19 + 7 + 1 unequal charges on the sphere S² with the Riesz repulsion 1/r²

27 classical particles lie on the unit sphere in ℝ³: 19 of kind A with charge q = 1, 7 of kind B with charge q = 2 and 1 of kind C with charge q = 4. A pair at chord distance r has the energy qq′ times 1/r². Enclose the lowest total energy E₀.

Bounds are rounded outwards (lower ones down, upper ones up). Unless stated otherwise, gaps come from the printed bounds, and shares of the gap are rounded so that they add up.

With t = x·y = 1 − r²/2, two unit charges have f(t) = 1/(2 − 2t). The zonal polynomials of S² are P₁ = t, P₂ = (3t² − 1)/2, P₃ = (5t³ − 3t)/2, P₄ = (35t⁴ − 30t² + 3)/8, … By the addition theorem, Σ_ij z_i z_j P_k(t_ij) ≥ 0 for any weights z.

First take z = q. Then any h = Σ c_k P_k ≤ f with c₁, c₂, … ≥ 0 gives E₀ ≥ [1369c₀ − 63h(1)]/2, as Σq = 37 and Σq² = 63. That is the Delsarte–Yudin problem for M = 1369/63 ≈ 21.73 equal particles. If their low multipoles vanished, a particle's partners would have Σ t^j = M⟨t^j⟩ − 1, with the uniform average ⟨t^j⟩, that is −1, 6.2434, −1, 3.346, −1, 2.1043, … The best h of degree m touches f at the nodes t of their Gauss or Radau rule, with weights w, and proves 31.5 Σ w f. The table skips some m, and uses the unrounded t and w.
m | t (w) | f(t) | lower bound
1 | −0.048 (20.73) | 0.4770 | 311
2 | −1 (5.14), 0.266 (15.59) | 0.2500, 0.6810 | 374
3 | −0.603 (10.21), 0.490 (10.52) | 0.3119, 0.9810 | 425.3
4 | −1 (2.24), −0.340 (10.38), 0.588 (8.12) | 0.2500, 0.3731, 1.213 | 449.5
5 | −0.796 (5.46), −0.091 (8.89), 0.652 (6.38) | 0.2783, 0.4584, 1.435 | 464.5
7 | −0.917 (2.38), −0.539 (5.73), 0.077 (7.17), 0.682 (5.45) | 0.2608, 0.3248, 0.5415, 1.572 | 470.5

A single h touches f at the same t for all pairs, whatever their charges. Instead give pairs of the kinds a and b their own h_ab = c_ab + Σ G_k[a, b] P_k ≤ f. If the matrices G_k are positive semidefinite, each multipole term T_k = ½ Σ_ij q_i q_j G_k[a_i, a_j] P_k(t_ij) is nonnegative, and E is a constant plus Σ_pairs qq′(f − h_ab) + Σ T_k. A certificate of degree 3, checked in interval arithmetic, is
h_AA = 0.7482 + 1.013 P₁ + 0.707 P₂ + 0.399 P₃
h_AB = 0.7429 + 0.951 P₁ + 0.633 P₂ + 0.319 P₃
h_AC = 0.7236 + 0.852 P₁ + 0.518 P₂ + 0.22 P₃
h_BB = 0.7328 + 0.893 P₁ + 0.569 P₂ + 0.257 P₃
h_BC = 0.7098 + 0.8 P₁ + 0.465 P₂ + 0.176 P₃
The lone C has no pair of its own, and G_k[C, C] = 0.717, 0.381, 0.122. The G_k pass an exact positivity test, with determinants 6.4×10⁻⁸, 1.3×10⁻⁶, 5.4×10⁻⁷. The constant is qq′c_ab for each pair, less ½q² Σ_k G_k[a, a] for each particle:
E₀ ≥ 171 × 0.7482 + 266 × 0.7429 + 76 × 0.7236 + 84 × 0.7328 + 56 × 0.7098 − 9.5 × 2.119 − 14 × 1.719 − 8 × 1.22 = 427.8947.

Semidefinite programs give the best certificates. The middle columns are the dual optimum's nearest shell with at least 0.05 partners, as t (partners), and are uncertified.
degree | A around A | A around B | A around C | B around B | B around C | lower bound | seconds
1 | −0.01 (18) | −0.038 (19) | −0.093 (19) | −0.066 (6) | −0.124 (7) | 311 | 0.08
2 | 0.317 (14.09) | 0.279 (13.72) | 0.203 (13.29) | 0.239 (4.7) | 0.158 (5.86) | 375 | 0.1
3 | 0.553 (9.58) | 0.505 (8.6) | 0.41 (11.09) | 0.454 (3.85) | 0.351 (2.9) | 428.1 | 0.1
6 | 0.768 (4.74) | 0.701 (3.68) | 0.556 (10.08) | 0.621 (3.11) | −0.197 (2.52) | 480.61 | 0.2
9 | 0.791 (2.83) | 0.724 (5.57) | 0.628 (7.29) | 0.63 (0.94) | 0.007 (3.97) | 485.98 | 0.6
15 | 0.791 (2.68) | 0.726 (5.73) | 0.628 (7.27) | 0.641 (0.63) | 0.025 (4.56) | 486.23 | 1.0
24 | 0.791 (2.69) | 0.726 (5.72) | 0.628 (7.27) | 0.641 (0.64) | 0.028 (4.45) | 486.24 | 1.8

The best of 800 numerical descents (point group C1) has its nearest pairs in these ranges (up to four in a row).
pairs | t (partners) | energy of all such pairs
A around A | 0.83 to 0.68 (3.68), 0.56 to 0.03 (5.58), −0.06 to −0.54 (5.37), −0.6 to −0.88 (3.05) | 152.330
A around B | 0.76 to 0.7 (3.57), 0.35 to 0.08 (4.57), 0.01 to −0.1 (1.71), −0.18 to −0.51 (3.86) | 184.203
A around C | 0.66 to 0.62 (6), 0.24 to 0.19 (2), 0.13 to 0.09 (3), 0.03 (1) | 55.925
B around B | 0.67 to 0.63 (2.29), 0.16 to 0.1 (1.43), −0.14 to −0.17 (0.86), −0.39 (0.29) | 68.552
B around C | 0.52 (1), 0.03 (1), −0.04 (1), −0.48 (1) | 26.251
So 486.24 ≤ E₀ ≤ 487.27. Relative to the upper bound, the gap is 3.4% with a single h of degree 7, and with matrices 36% at degree 1, 23% at 2, 12% at 3, 1.4% at 6, 0.26% at 9, 0.21% at 15 and 0.21% at 24.

From unrounded values, the last gap comes from f − h on AA pairs (30%), T₁ (16%), T₉ (6%), f − h on BC pairs (5%) and other terms, each no larger (43% in all). In the degree-24 certificate, the top eigenvectors of G₁, G₂, …, times the charges, weight a C 2.96, 2.46, 1.9, 1.3, 0.68, 0.02, −0.66, −1.44 times as much as an A, against the charge ratio 4.